A moment bootstrap for the symmetric periodic Anderson model on the diamond lattice at n = 2

Spin-½ electrons move on an infinite three-dimensional lattice with sites A and B in each cell. Each site i also has a second orbital, labelled i′. Each cell's bonds, with the far end's cell offset in brackets, are A–B, B–A(1,0,0), B–A(0,1,0), B–A(0,0,1). Each site has four bonds.

  H = −Σ_bonds t T_ij + Σ_sites [(U₂/2) q_i′² − v T_ii′],

with T_ij = Σ_σ (c†_iσ c_jσ + h.c.) and q_i = n_i − 1. Here t = 1, U₂ = 8 and v = 2. There are n = 2 electrons per site, or 4 per cell, and e is the ground-state energy per site. Which families of operators raise the lower bound on e most?

Bounds on e are rounded outwards (lower ones down, upper ones up). Gaps and percentages come from the rounded bounds.

For any operators O_a, the matrix ⟨O_a† O_b⟩ is positive semidefinite. The expectation values (moments) of a ground state averaged over the symmetries of H, particle–hole included, obey this. So the least energy of all symmetric moments that do, and that have the given density, is a lower bound, which a sum of squares certifies. Sites are named by position, so B100 is site B of cell (1,0,0). The equations of motion
  [c↑(A111), H] = −[c↑(B011) + c↑(B101) + c↑(B110) + c↑(B111)] − 2 c↑(A111′),
  [c↑(A000′), H] = −2 c↑(A000) + 8(n↓(A000′) − ½) c↑(A000′)
suggest which O to try.

Positive density matrices on single bonds, kept throughout, give e ≥ −4.6475. At that optimum the amplitudes g = ⟨c†_i↑ c_j↑⟩ around the unprimed orbital of a site, with j = i′ included, have Σg² = 4 × 0.4378² + 0.1966² ≈ 0.805, above Pauli's limit ⟨n↑⟩(1 − ⟨n↑⟩) = 0.500 × 0.500 ≈ 0.250. Operators are taken from windows: those of radius 0 and 1, counted in bonds, around the sites A000 B000 A001 hold 3 and 11 sites. Taking as O every c_i and c†_i in the largest window gives −3.5011. That optimum has Σg² = 4 × 0.168² + 0.351² ≈ 0.236. The orbital is empty, spin up, spin down or doubly occupied with probabilities 0.119, 0.381, 0.381 and 0.119, for which Cauchy–Schwarz allows 0.381(√0.119 + √0.119)² ≈ 0.181, so no state has these moments. Adding all on-site c†cc gives −3.0691.

Upper bounds come from trial states. Uncorrelated sites, filled at random so as to minimize just the on-site terms, have energy about −2.4721. A Hartree–Fock state (local spins up to 0.38 per orbital, hardly any net spin) gives e ≤ −2.7433. Separate rods holding 5/8 of the bonds, in matrix-product states of bond dimension 120, give e ≤ −2.8282. A gap is the distance from a lower bound to −2.8282, relative to the energy −2.4721 + 2.8282 = 0.3561 gained over the uncorrelated sites.

Each round now tries every remaining family and keeps the best. One-site operators fill the window of radius 1, and the others that of radius 0, which has 2 bonds. Here a pair i, j is a bond; a triple i, j, k is any three connected sites; l is two bonds from i; b_iσ = (2n_i,−σ − 1)c_iσ; S is the spin. Adjoints and all spin components are included, and an index may be primed. A ground state also has ⟨[H, O]⟩ = 0, which is tried for number-conserving O of low degree whose equation needs no new moments. Trials above a size limit were skipped. Each entry is the rise of the rounded lower bound, in percent of the distance 0.2409 from −3.0691 to the upper bound, and 0 stands for anything under 0.05.
family | new moments at first | round 1 | round 2 | round 3 | round 4 | round 5 | round 6
{n_i, n_i², S_i S_i′, c†_i c_i′, S_i, c†_i c_j} | 231 | 0 | 0 | 0 | 0 | 0 | 0
{c_i c_i, c_i c_j} | 67 | 0 | 0 | 0 | 0 | 0 | 0
q_i c_j | 137 | 0.2 | 0.1 | 0.1 | 0.1 | 0.3 | kept
S_i c_j | 167 | 0.5 | 1.2 | kept | kept | kept | kept
c†_i c_j c_j | 139 | 0.2 | 0.2 | 0.2 | 0.2 | kept | kept
S_i b_j | 167 | 0.5 | kept | kept | kept | kept | kept
c†_i c_j c_k | 843 | 0 | not tried | not tried | not tried | not tried | not tried
q_i q_j c_k | 556 | 0 | 0 | 0 | 0 | not tried | not tried
c_i c_l | 10 | 0 | 0 | 0 | 0 | 0 | 0
S_i c_l | 163 | 0 | 0.1 | 0.2 | 0.2 | 0.2 | 0.2
S_i S_l | 11 | 0 | 0 | 0 | 0 | 0 | 0
⟨[H, O]⟩ = 0 | 0 | 0.3 | 0.7 | 0.6 | kept | kept | kept
Once S_i b_j is in, the gain from S_i c_j grows from 0.5% to 1.2%.

In the ladder each row adds to those above it. The last columns are some uncertified means at one optimum. Sums and limits use their unrounded values.
added | moments | largest matrix | seconds for this solve alone | lower bound | gap | q_i′² | T_ii′ | T_ij | Σg² | its Cauchy–Schwarz limit
bonds only | 282 | 36 | 0.2 | −4.6475 | 511% | 0.107 | 0.786 | 1.751 | 0.805 | 0.250
c_i | 291 | 36 | 0.3 | −3.5011 | 189% | 0.162 | 1.402 | 0.673 | 0.236 | 0.181
on-site c†cc | 476 | 110 | 0.6 | −3.0691 | 68% | 0.216 | 1.394 | 0.572 | 0.203 | 0.238
S_i b_j | 643 | 126 | 0.9 | −3.0679 | 67% | 0.215 | 1.392 | 0.572 | 0.203 | 0.238
S_i c_j | 825 | 142 | 1 | −3.0651 | 67% | 0.216 | 1.392 | 0.572 | 0.203 | 0.238
⟨[H, O]⟩ = 0 | 825 | 142 | 1 | −3.0636 | 66% | 0.218 | 1.398 | 0.569 | 0.203 | 0.238
c†_i c_j c_j | 996 | 158 | 2 | −3.0632 | 66% | 0.218 | 1.399 | 0.568 | 0.203 | 0.238
q_i c_j | 1171 | 174 | 3 | −3.0624 | 66% | 0.218 | 1.400 | 0.568 | 0.203 | 0.238
S_i c_l | 1347 | 182 | 3 | −3.0620 | 66% | 0.218 | 1.400 | 0.568 | 0.203 | 0.238
A spin with four neighbours has Σ_j S_i·S_j ≥ −1.5. In the row 'bonds only', the unprimed orbital of a site holds a spin with probability 0.518, which allows −0.777, yet the sum is −1.186. The later rows respect this to 0.01 on that orbital.

From the bound −3.0620 after round 6, leaving out c_i costs 0.4022; on-site c†cc costs 0.2282; S_i c_j costs 0.0031; ⟨[H, O]⟩ = 0 costs 0.0018; S_i b_j costs 0.0016; c†_i c_j c_j costs 0.0010; q_i c_j costs 0.0008; S_i c_l costs 0.0004.

The gap 0.2338 of the best bound splits among the terms of H by the difference of their uncertified means:
term | coefficient per site | mean in the bound | in the best trial state | part of the gap
q_i′² | 4 | 0.2182 | 0.2476 | 0.118
T_ii′ | −2 | 1.3999 | 1.5676 | −0.335
T_ij | −2 | 0.5675 | 0.3418 | 0.451

Result: −3.0620 ≤ e ≤ −2.8282, a gap of 66%. The best mean-field energy found, −2.7433, is too high by 0.0849 to 0.3187.